Consistent marginals for a spin-½ chain with XXX, YXY, YYZ and ZYY terms

Each site n ∈ ℤ has a spin ½, with Pauli matrices Xₙ, Yₙ, Zₙ, and

H = Σₙ [−XₙXₙ₊₁Xₙ₊₂ − 0.5 YₙXₙ₊₁Yₙ₊₂ − 2 (YₙYₙ₊₁Zₙ₊₂ + ZₙYₙ₊₁Yₙ₊₂)].

Bound the ground-state energy per site, e, by requiring a cluster's density matrix to look translation invariant.

Gaps and percentages come from the printed, rounded numbers, unless stated otherwise.

On sites 1, 2, 3, sharing each term equally among its copies gives

K = −X₁X₂X₃ − (1/2) Y₁X₂Y₃ − 2 (Y₁Y₂Z₃ + Z₁Y₂Y₃),

whose translates add up to H. The lowest of the 8 levels of K is −(1 + 2√17)/2 ≈ −4.6231. So e ≥ −4.624 (bounds are verified and rounded outwards). Averaged over translations, the true state has the same reduced density matrix (marginal) on sites 1, 2 and on 2, 3, and minimizing ⟨K⟩ under that condition raises the bound to −4.155. To see what matters, each row below requires one more operator to have the same mean on all its copies in the cluster. Each was picked for its gain and simplicity, from up to 13 tried at that step.

operator | copies' means in the previous optimal density matrix | e ≥ | part of the full gain so far
ZₙXₙ₊₁ | 0.00, −0.97 | −4.189 | 93%
XₙZₙ₊₁ | −0.25, 0.02 | −4.156 | 99.8%

The multipliers of these conditions add terms that cancel between translates. Rounded, they give the certificate

K′ = −X₁X₂X₃ − 0.5 Y₁X₂Y₃ − 2 Y₁Y₂Z₃ − 2 Z₁Y₂Y₃ + 0.25 Z₁X₂ − 0.25 Z₂X₃ − 0.25 X₁Z₂ + 0.25 X₂Z₃.

The lowest of the 8 levels of K′ is −4.1649. The lowest is a root of 8λ³ + 12λ² − 102λ − 55. So e ≥ −4.165. The last row's −4.156 uses the multipliers before rounding, and the full −4.155 uses all the conditions, in separate certificates.

On sites 1…4, equal shares give −3.443, and equal marginals on 1, 2, 3 and on 2, 3, 4 give −3.230.

operator | copies' means in the previous optimal density matrix | e ≥ | part of the full gain so far | lost if only this row is dropped (from unrounded values)
Xₙ | 0.53, 0.17, 0.17, 0.53 | −3.347 | 45% | 77%
ZₙXₙ₊₁ | −0.07, −0.52, −0.52 | −3.265 | 84% | 3%
Zₙ | 0.21, 0.02, 0.09, 0.31 | −3.243 | 94% | 3%
XₙZₙ₊₁ | −0.25, −0.24, −0.12 | −3.236 | 97% | 4%
ZₙZₙ₊₁Xₙ₊₂ | −0.124, −0.179 | −3.233 | 99% | 2%

Rounded, the multipliers of these conditions give

K″ = −0.5 X₁X₂X₃ − 0.5 X₂X₃X₄ − 0.25 Y₁X₂Y₃ − 0.25 Y₂X₃Y₄ − Y₁Y₂Z₃ − Y₂Y₃Z₄ − Z₁Y₂Y₃ − Z₂Y₃Y₄ + 0.24 X₁ − 0.22 X₂ − 0.28 X₃ + 0.26 X₄ + 0.12 Z₁X₂ − 0.06 Z₂X₃ − 0.06 Z₃X₄ + 0.02 Z₁ − 0.06 Z₂ − 0.02 Z₃ + 0.06 Z₄ − 0.06 X₁Z₂ − 0.2 X₂Z₃ + 0.26 X₃Z₄ + 0.12 Z₁Z₂X₃ − 0.12 Z₂Z₃X₄.

The lowest of the 16 levels of K″ is −3.2411. So e ≥ −3.242. The last row's −3.233 uses the multipliers before rounding, and the full −3.230 uses all the conditions, in separate certificates.

Matrix-product states of bond dimension χ give e ≤ −2.142 (χ = 2), −2.362 (χ = 4), −2.387 (χ = 8), −2.393 (χ = 16) and −2.394 (χ = 32). The best product state found has −1.552, so the correlation energy is about 0.842. The table's three lower bounds impose no condition, equal means for the terms of H, and equal marginals. The gap from the third to −2.394 is given relative to the correlation energy.

cluster | states | no condition | terms of H | marginals | gap | time
1, 2, 3 | 8 | −4.624 | −4.624 | −4.155 | 209% | 0.02 s
1…4 | 16 | −3.443 | −3.443 | −3.230 | 99% | 0.02 s
1…5 | 32 | −2.869 | −2.782 | −2.573 | 21% | 0.03 s
1…6 | 64 | −2.805 | −2.706 | −2.561 | 20% | 0.1 s
1…7 | 128 | −2.762 | −2.609 | −2.494 | 12% | 3 s

Hence −2.494 ≤ e ≤ −2.394. The lower bound comes from the marginals on sites 1…7, by a separate certificate that is not printed. On sites 1…7, operators outside H close 53% of the gap left at −2.609.

uncertified mean | optimum on 3 spins | on 7 | trial state
XₙXₙ₊₁Xₙ₊₂ | 0.244 | 0.406 | 0.511
YₙXₙ₊₁Yₙ₊₂ | 0.120 | 0.189 | 0.106
YₙYₙ₊₁Zₙ₊₂ | 0.962 | 0.498 | 0.458
ZₙYₙ₊₁Yₙ₊₂ | 0.962 | 0.498 | 0.458
ZₙXₙ₊₁ | −0.118 | −0.198 | −0.087
XₙZₙ₊₁ | −0.118 | −0.198 | −0.087

The optimum has entropy under 0.01 bits on sites 1, 2, 3 but 0.96 on 1, 2, a drop that no translation-invariant state can have. On 1…7 the drop is 0.91 bits.

With coefficient g on O = ZₙYₙ₊₁Yₙ₊₂, equal marginals within sites 1…6 and freshly optimized trial states with χ ≤ 16 give:

g | e ≥ | e ≤ | product state | gap | ⟨O⟩ at the optimum | in the trial state
−0.5 | −1.812 | −1.732 | −1.000 | 11% | 0.459 | 0.418
−1 | −2.050 | −1.945 | −1.172 | 14% | 0.491 | 0.436
−2 | −2.561 | −2.393 | −1.552 | 20% | 0.525 | 0.457
−3 | −3.095 | −2.857 | −1.934 | 26% | 0.542 | 0.469
−4 | −3.641 | −3.330 | −2.318 | 31% | 0.551 | 0.476